Bounds on the inversion barrier of CH₂Cl⁻

CH₂Cl⁻ has the mirror plane yz, with z pointing from C to Cl and the CH₂ bisector tilted by ω from −z towards +y. The geometries, and the symmetries whose lowest states are wanted, are (each labelled in its own group):
ω | C–H | C–Cl | ∠HCH | state | configuration
0° | 1.09 Å | 1.82 Å | 129° | ¹A₁ in C₂v | 5a₁² 6a₁² 2b₁² 7a₁² 2b₂² 3b₁² 3b₂²
20° | 1.09 Å | 1.83 Å | 126° | ¹A′ in Cs | 6a′² 7a′² 2a″² 8a′² 9a′² 3a″² 10a′²
80° | 1.13 Å | 2.00 Å | 99° | ¹A′ in Cs | 6a′² 7a′² 2a″² 8a′² 9a′² 3a″² 10a′²

At each geometry Ĥ is the Coulomb Hamiltonian of 14 electrons (12 more are frozen) in 10 orbitals: the highest occupied orbitals of restricted Hartree–Fock in aug-cc-pVDZ, and the virtual combinations that complete the STO-3G space by largest overlap. Its rounded integrals define a finite-basis problem, not the continuum one. Bound the energy differences, in mEh, from k Lanczos steps on each Hartree–Fock (HF) determinant. Bounds are rounded outwards. Widths are taken from the printed bounds; other table entries, intermediate steps and diagnostics use unrounded values.

As exceptions, Ritz differences, bounds on differences and percentages based on them come from bounds that are already rounded. The percentage after “at least” is rounded down.

Count each spectrum from its own HF energy (−498.473 Eh at 80°), so that the first Lanczos element is a₁ = 0. Later diagonal elements are a_k, and off-diagonal ones b_k. β is the second level rounded down, proved by an untimed Cholesky factorization of the whole matrix with its lowest state lifted. Percentages are the largest uncertified weights of excitations.
ω | HF energy | states | second level | β | largest part of b₁² | b₁ | a₂ | b₂
0° | 28.67976 | 1338 | 92% 3b₂² → 8a₁² | 503 | 11% 2b₁² → 4b₁² | 300.32 | 1824.17 | 554.02
20° | 25.61141 | 2528 | 95% 10a′ → 11a′ | 188 | 11% 2a″² → 4a″² | 300.57 | 1814.60 | 555.60
80° | 0 | 2528 | 92% 10a′ → 11a′ | 191 | 12% 7a′ 2a″ → 4a″ 12a′ | 300.11 | 1683.57 | 577.43

The lowest Ritz value U is an upper bound, and Temple's U − σ²/(β − U) a lower one. Lehmann's, the best from the same moments, is the lowest level after adding the diagonal element that makes β an eigenvalue. Take k = 2. At 80°, U = 1683.57/2 − √(1683.57²/4 + 300.11²) ≈ −51.90, with the residual σ = 577.43×51.90/√(300.11² + 51.90²) = 98.40, so Temple gives −51.90 − 98.40²/242.90 ≈ −91.8. Lehmann's extra element is 191 + 577.43²/(1683.57 − 191 + 300.11²/191) = 360.8, which gives −87.7. At 0°, U = 1824.17/2 − √(1824.17²/4 + 300.32²) ≈ −48.17, with the residual σ = 554.02×48.17/√(300.32² + 48.17²) = 87.74, so Temple gives −48.17 − 87.74²/551.17 ≈ −62.2. Lehmann's extra element is 503 + 554.02²/(1824.17 − 503 + 300.32²/503) = 707.6, which gives −60.8.

To enclose the difference between 0° and 80° (uncertified, 33.92), start from that of the HF energies, add a bound on the first one's correlation energy, and subtract the opposite bound on the second's. The correlation energies shown use Lehmann's bound:
k | ms | correlation, 80° | correlation, 0° | Ritz difference (no bound) | Temple | Lehmann | width/difference
1 | 6 | [−471.6, 0] | [−179.4, 0] | 28.7 | [−150.8, 500.3] | [−150.8, 500.3] | 19
2 | 11 | [−87.7, −51.8] | [−60.8, −48.1] | 32.4 | [18.2, 72.4] | [19.6, 68.3] | 1.4
3 | 17 | [−63.2, −56.0] | [−53.7, −51.2] | 33.48 | [30.1, 42.9] | [30.9, 40.7] | 0.29
4 | 22 | [−59.2, −57.0] | [−52.64, −52.03] | 33.65 | [32.66, 37.05] | [33.03, 35.85] | 0.083
6 | 33 | [−57.86, −57.50] | [−52.378, −52.306] | 33.87 | [33.683, 34.634] | [33.801, 34.234] | 0.013
8 | 43 | [−57.638, −57.583] | [−52.359, −52.349] | 33.91 | [33.882, 34.023] | [33.903, 33.969] | 0.0019

Against the uncertified −57.59 and −52.356, the printed upper bounds at k = 4 are off by 0.59 and 0.326, which cancel to 0.264 in their difference. In the enclosure they add, along with Lehmann's 1.61 and 0.284, to 2.81 before its own rounding. The first row to prove that 0° lies above 80° is k = 2. Correlation within this space raises the difference by at least 18%.

ω | largest weights (uncertified) | correlation, k = 8 | above 80° | kJ/mol | CCSD(T), kJ/mol
0° | 97% RHF | [−52.359, −52.349] | [33.903, 33.969] | [89.01, 89.19] | 65
20° | 97% RHF | [−52.785, −52.746] | [30.409, 30.504] | [79.83, 80.09] | 58.4
80° | 96% RHF | [−57.638, −57.583] | 0 | 0 | 0

No other symmetry of the same spin in this space falls below these bounds. So in this model any path from 80° through the 0° geometry climbs at least 89.01 kJ/mol; other paths are not bounded. The last column, uncertified, correlates the valence electrons in all of aug-cc-pVDZ. It puts 0° 27% below the middle of its interval, an effect of the small space that the bounds do not cover.